Binary alloy on the spinel cation lattice, with V₁, V₂, V₃, ε_A and ε_B

The infinite spinel cation lattice has sites (1,1,−3), (3,−1,−1) of type A and (0,0,0), (2,2,0), (2,0,2), (0,2,2) of type B, repeated with periods (4,4,0), (4,0,4) and (0,4,4), with metric R² = x² + y² + z². Each site has an occupation n = 0 or 1, and H = Σ V nᵢnⱼ, counting each pair once, with couplings labelled by symmetry class. A solute atom also costs ε_A on type A and ε_B on type B. A solute atom has n = 1, and a host atom n = 0.

class | R² | example | pairs per site
1 | 8 | (0,0,0) to (2,2,0), B–B | 2
2 | 11 | (−3,1,1) to (0,0,0), A–B | 4
3 | 12 | (−1,3,−1) to (−3,1,1), A–A | 2/3

Bound the least energy per site E₀ at each concentration θ from 0 to 1, for (V₁, V₂, V₃, ε_A, ε_B) = (20, 3, 4, 0, 8), (−4, 2, 1, 0, 0), (4, 3, −2, 0, 1), (6, 3, 2, 0, 6), (4, 2, −1, 3, 0) and (10, −6, −9, 0, 9).

With spatial averages θ = ⟨n⟩ and P = ⟨nᵢnⱼ⟩, the energy per site is E = 2V₁P₁ + 4V₂P₂ + (2/3)V₃P₃ + (1/3)ε_A θ_A + (2/3)ε_B θ_B. An inequality that holds in every state of a small cluster can be averaged over all the cluster's symmetry images. That makes it a linear constraint on these moments in any configuration, periodic or not. Below, a, b, c, … are the values on a cluster's sites, in order, and brackets give the classes of their pairs. Coexisting domains of two structures attain the chord between their points (θ, E). Kanamori's method proves a chord to be E₀ by writing E minus the chord as a sum of nonnegative terms. Overall θ = (θ_A + 2θ_B)/3.

For (20, 3, 4, 0, 8), E = (16/3)θ_B + 40P₁ + 12P₂ + (8/3)P₃. A search of periodic cells suggests these structures, with moments (θ_A, θ_B, P₁, P₂, P₃):
I: the pure host; (0, 0, 0, 0, 0); θ = 0, E = 0
II: solute atoms only where x ≡ 1 mod 4 (6-site cell, space group F-43m); (1/2, 0, 0, 0, 0); θ = 1/6, E = 0
III: solute atoms on type A and host atoms on type B; (1, 0, 0, 0, 1); θ = 1/3, E = 8/3
IV: solute atoms only where 5x − 3y + z ≡ 1, 4, 7, 15, 23 mod 24 (18-site cell, space group Cm); (2/3, 1/4, 0, 5/36, 1/3); θ = 7/18, E = 35/9
V: solute atoms only where x + y + z ≡ 0, 1, 7 mod 8 (6-site cell, space group R-3m); (1, 1/4, 0, 1/4, 1); θ = 1/2, E = 7
VI: host atoms only where x ≡ 0 mod 4 (6-site cell, space group Imma); (1, 1/2, 1/6, 1/2, 1); θ = 2/3, E = 18
VII: host atoms only where x + y + z ≡ 0 mod 8 (6-site cell, space group R-3m); (1, 3/4, 1/2, 3/4, 1); θ = 5/6, E = 107/3
VIII: the pure solute; (1, 1, 1, 1, 1); θ = 1, E = 60

Chord I–II is exact, as E = (16/3)θ_B + 40P₁ + 12P₂ + (8/3)P₃ ≥ 0.
On the tetrahedron a (3,−1,−1), b (0,0,0), c (1,−3,1), d (2,0,2) [types ABAB; bd in class 1; ab, ad, bc, cd in 2; ac in 3], the integer N = a+b+c+d has ⟨N⟩ = 2θ_A + 2θ_B and ⟨N²⟩ = 2θ_A + 2θ_B + 2P₁ + 8P₂ + 2P₃, so (N−1)(N−2) ≥ 0 gives L₁ = 1 − 2θ_A − 2θ_B + P₁ + 4P₂ + P₃ ≥ 0.
Chord II–III is exact, as E − (16θ − 8/3) = (8/3)L₁ + (112/3)P₁ + (4/3)P₂ ≥ 0.
On (−1,3,−1), (−3,1,1) [types AA; in class 3], L₂ = ⟨(1−a)(1−b)⟩ = 1 − 2θ_A + P₃ ≥ 0.
On the tetrahedron a (3,−1,−1), b (0,0,0), c (2,2,0), d (2,0,2) [types ABBB; bc, bd, cd in 1; ab, ac, ad in 2], N = a+b+c+d has ⟨N⟩ = θ_A + 3θ_B and ⟨N²⟩ = θ_A + 3θ_B + 6P₁ + 6P₂, so (N−1)(N−2) ≥ 0 gives L₃ = 1 − θ_A − 3θ_B + 3P₁ + 3P₂ ≥ 0.
On the regular tetrahedron a (0,0,0), b (2,2,0), c (2,0,2), d (0,2,2) [types BBBB; all pairs in class 1], N = a+b+c+d has ⟨N⟩ = 4θ_B and ⟨N²⟩ = 4θ_B + 12P₁, so (N−1)(N−2) ≥ 0 gives L₄ = 1 − 4θ_B + 6P₁ ≥ 0.
Chord III–IV is not proved: E − (22θ − 19/4) = (3/2)L₁ + (7/6)L₂ + 2L₃ + (1/12)L₄ + 32P₁ ≥ 0 falls 1/12 short, at moments (5/8, 1/4, 0, 1/8, 1/4) for which no structure was found.
Chord IV–V is exact, as E − (28θ − 7) = (8/3)L₂ + 4L₃ + (1/3)L₄ + 26P₁ ≥ 0.
On (0,0,0), (−3,1,1) [types BA; in class 2], L₅ = ⟨(1−a)(1−b)⟩ = 1 − θ_A − θ_B + P₂ ≥ 0.
Chord V–VI is exact, as E − (66θ − 26) = (8/3)L₂ + (20/3)L₄ + 12L₅ + (14/3)(1 − θ_A) ≥ 0.
On the sites of L₄, N = a+b+c+d has ⟨N⟩ = 4θ_B and ⟨N²⟩ = 4θ_B + 12P₁, so (N−2)(N−3) ≥ 0 gives L₆ = 3 − 8θ_B + 6P₁ ≥ 0.
Chord VI–VII is exact, as E − (106θ − 158/3) = (8/3)L₂ + 12L₅ + (20/3)L₆ + 18(1 − θ_A) ≥ 0.
On (0,0,0), (2,2,0) [types BB; in class 1], L₇ = ⟨(1−a)(1−b)⟩ = 1 − 2θ_B + P₁ ≥ 0.
Chord VII–VIII is exact, as E − (146θ − 86) = (8/3)L₂ + 12L₅ + 40L₇ + (94/3)(1 − θ_A) ≥ 0.

The formation energies E − 60θ are −10 (II), −52/3 (III), −175/9 (IV), −23 (V), −22 (VI) and −43/3 (VII). A linear program at fixed θ also bounds E₀, starting from the range that the one-site moments leave each term alone (Fréchet's inequalities). The table gives its bound at the θ of II, III, IV, V, VI and VII as larger clusters are admitted, and the worst gap there, relative to the 266/27 by which VI beats a random arrangement with the same θ, which has E = 752/27.

θ | 1/6 | 1/3 | 7/18 | 1/2 | 2/3 | 5/6 | gap
each term alone (Fréchet) | 0 | 4/3 | 16/9 | 8/3 | 34/3 | 107/3 | 68%
plus L on ≤ 4 sites | 0 | 8/3 | 35/9 | 7 | 18 | 107/3 | 0

For (−4, 2, 1, 0, 0), E = −8P₁ + 8P₂ + (2/3)P₃. The candidates are:
I: θ = 0, E = 0
IX: host atoms on type A and solute atoms on type B; (0, 1, 1, 0, 0); θ = 2/3, E = −8
X: host atoms only where x ≡ 1 mod 4 (6-site cell, space group F-43m); (1/2, 1, 1, 1/2, 0); θ = 5/6, E = −4
VIII: θ = 1, E = 2/3

On the sites of L₇, L₈ = ⟨a(1−b)⟩ = θ_B − P₁ ≥ 0.
Chord I–IX is exact, as E + 12θ = 8L₈ + 4θ_A + 8P₂ + (2/3)P₃ ≥ 0.
Chord IX–X is exact, as E − (24θ − 24) = 8L₅ + 8(1 − θ_B) + 8(1 − P₁) + (2/3)P₃ ≥ 0.
Chord X–VIII is exact, as E − (28θ − 82/3) = (2/3)L₂ + 8L₅ + (32/3)(1 − θ_B) + 8(1 − P₁) ≥ 0.
The formation energies E − (2/3)θ are −76/9 (IX) and −41/9 (X).

For (4, 3, −2, 0, 1), E = (2/3)θ_B + 8P₁ + 12P₂ − (4/3)P₃. The candidates are:
I: θ = 0, E = 0
III: θ = 1/3, E = −4/3
V: θ = 1/2, E = 11/6
VI: θ = 2/3, E = 19/3
VII: θ = 5/6, E = 73/6
VIII: θ = 1, E = 58/3

On the sites of L₂, L₉ = ⟨a(1−b)⟩ = θ_A − P₃ ≥ 0.
Chord I–III is exact, as E + 4θ = (4/3)L₉ + (10/3)θ_B + 8P₁ + 12P₂ ≥ 0.
Chord III–V is exact, as E − (19θ − 23/3) = (13/6)L₃ + (11/2)L₅ + (4/3)L₉ + (3/2)P₁ ≥ 0.
On a (3,−1,−1), b (−1,3,−1), c (0,0,0), d (2,2,0), e (2,0,2), f (0,2,2) [types AABBBB], add these lines, whose means follow the arrows:
  −2(a + b) → −4θ_A
  −2(e + f) − 3(c + d) → −10θ_B
  cd + ce + cf + de + df + ef → 6P₁
  ac + ad + ae + bc + bd + bf → 6P₂
Over 2⁶ states the least sum is −5, so L₁₀ = 5 − 4θ_A − 10θ_B + 6P₁ + 6P₂ ≥ 0.
Chord V–VI is exact, as E − (27θ − 35/3) = (1/2)L₄ + 7L₅ + (4/3)L₉ + (5/6)L₁₀ ≥ 0.
Chord VI–VII is exact, as E − (35θ − 17) = 12L₅ + (4/3)L₆ + (1/3)L₉ + (1 − P₃) ≥ 0.
Chord VII–VIII is exact, as E − (43θ − 71/3) = 12L₅ + 8L₇ + (7/3)(1 − θ_A) + (4/3)(1 − P₃) ≥ 0.
The formation energies E − (58/3)θ are −70/9 (III), −47/6 (V), −59/9 (VI) and −71/18 (VII).

For (6, 3, 2, 0, 6), E = 4θ_B + 12P₁ + 12P₂ + (4/3)P₃. The candidates are:
I: θ = 0, E = 0
II: θ = 1/6, E = 0
III: θ = 1/3, E = 4/3
V: θ = 1/2, E = 16/3
VI: θ = 2/3, E = 34/3
VII: θ = 5/6, E = 58/3
VIII: θ = 1, E = 88/3

Chord I–II is exact, as E = 4θ_B + 12P₁ + 12P₂ + (4/3)P₃ ≥ 0.
Chord II–III is exact, as E − (8θ − 4/3) = (2/3)L₁ + (2/3)L₂ + (34/3)P₁ + (28/3)P₂ ≥ 0.
Chord III–V is exact, as E − (24θ − 20/3) = (4/3)L₂ + (10/3)L₃ + 2L₅ + 2P₁ ≥ 0.
Chord V–VI is exact, as E − (36θ − 38/3) = (4/3)L₂ + (2/3)L₄ + 4L₅ + (4/3)L₁₀ ≥ 0.
Chord VI–VII is exact, as E − (48θ − 62/3) = (4/3)L₂ + 12L₅ + 2L₆ + (4/3)(1 − θ_A) ≥ 0.
Chord VII–VIII is exact, as E − (60θ − 92/3) = (4/3)L₂ + 12L₅ + 12L₇ + (16/3)(1 − θ_A) ≥ 0.
The formation energies E − (88/3)θ are −44/9 (II), −76/9 (III), −28/3 (V), −74/9 (VI) and −46/9 (VII).

For (4, 2, −1, 3, 0), E = θ_A + 8P₁ + 8P₂ − (2/3)P₃. The candidates are:
I: θ = 0, E = 0
XI: solute atoms only where x − y − z ≡ 4 mod 8 (6-site cell, space group R-3m); (0, 1/4, 0, 0, 0); θ = 1/6, E = 0
III: θ = 1/3, E = 1/3
V: θ = 1/2, E = 7/3
VI: θ = 2/3, E = 17/3
VII: θ = 5/6, E = 31/3
VIII: θ = 1, E = 49/3

Chord I–XI is exact, as E = (2/3)L₉ + (1/3)θ_A + 8P₁ + 8P₂ ≥ 0.
On a (−1,3,−1), b (0,0,0), c (2,2,0), d (−3,1,1), e (2,0,2), f (0,2,2) [types ABBABB], add:
  d → θ_A
  −(b + c + e + f) → −4θ_B
  bc + be + bf + ce + cf + ef → 6P₁
  2ac + ab + af → 4P₂
  −2ad → −2P₃
  de − cd → 0, in a further class 5, with R² = 27
Over 2⁶ states the least sum is −1, so L₁₁ = 1 + θ_A − 4θ_B + 6P₁ + 4P₂ − 2P₃ ≥ 0.
Chord XI–III is exact, as E − (2θ − 1/3) = (1/3)L₁₁ + 6P₁ + (20/3)P₂ ≥ 0.
Chord III–V is exact, as E − (12θ − 11/3) = (13/6)L₃ + (3/2)L₅ + (2/3)L₉ + (3/2)P₁ ≥ 0.
Chord V–VI is exact, as E − (20θ − 23/3) = (1/2)L₄ + 3L₅ + (2/3)L₉ + (5/6)L₁₀ ≥ 0.
Chord VI–VII is exact, as E − (28θ − 13) = 8L₅ + (4/3)L₆ + (1/3)(1 − θ_A) + (2/3)(1 − P₃) ≥ 0.
Chord VII–VIII is exact, as E − (36θ − 59/3) = 8L₅ + 8L₇ + 3(1 − θ_A) + (2/3)(1 − P₃) ≥ 0.
The formation energies E − (49/3)θ are −49/18 (XI), −46/9 (III), −35/6 (V), −47/9 (VI) and −59/18 (VII).

For (10, −6, −9, 0, 9), E = 6θ_B + 20P₁ − 24P₂ − 6P₃. The candidates are:
I: θ = 0, E = 0
V: θ = 1/2, E = −21/2
VI: θ = 2/3, E = −35/3
VII: θ = 5/6, E = −19/2
VIII: θ = 1, E = −4

On the sites of L₅, L₁₂ = ⟨a(1−b)⟩ = θ_B − P₂ ≥ 0.
On the sites of L₁₁, add:
  2a + d → 3θ_A
  bc + be + bf + ce + cf + ef → 6P₁
  −(ab + af) − 2ac → −4P₂
  −2ad → −2P₃
  cd − de → 0, in class 5
Over 2⁶ states the least sum is 0, so L₁₃ = 3θ_A + 6P₁ − 4P₂ − 2P₃ ≥ 0.
Chord I–V is exact, as E + 21θ = 4L₉ + 20L₁₂ + L₁₃ + 14P₁ ≥ 0.
Chord V–VI is exact, as E − (−7θ − 7) = (10/3)L₄ + (7/3)L₉ + 24L₁₂ + (11/3)(1 − P₃) ≥ 0.
Chord VI–VII is exact, as E − (13θ − 61/3) = (10/3)L₆ + 24L₁₂ + (13/3)(1 − θ_A) + 6(1 − P₃) ≥ 0.
Chord VII–VIII is exact, as E − (33θ − 37) = 20L₇ + 24L₁₂ + 11(1 − θ_A) + 6(1 − P₃) ≥ 0.
The formation energies E + 4θ are −17/2 (V), −9 (VI) and −37/6 (VII).

The searches whose results were kept took 1 s.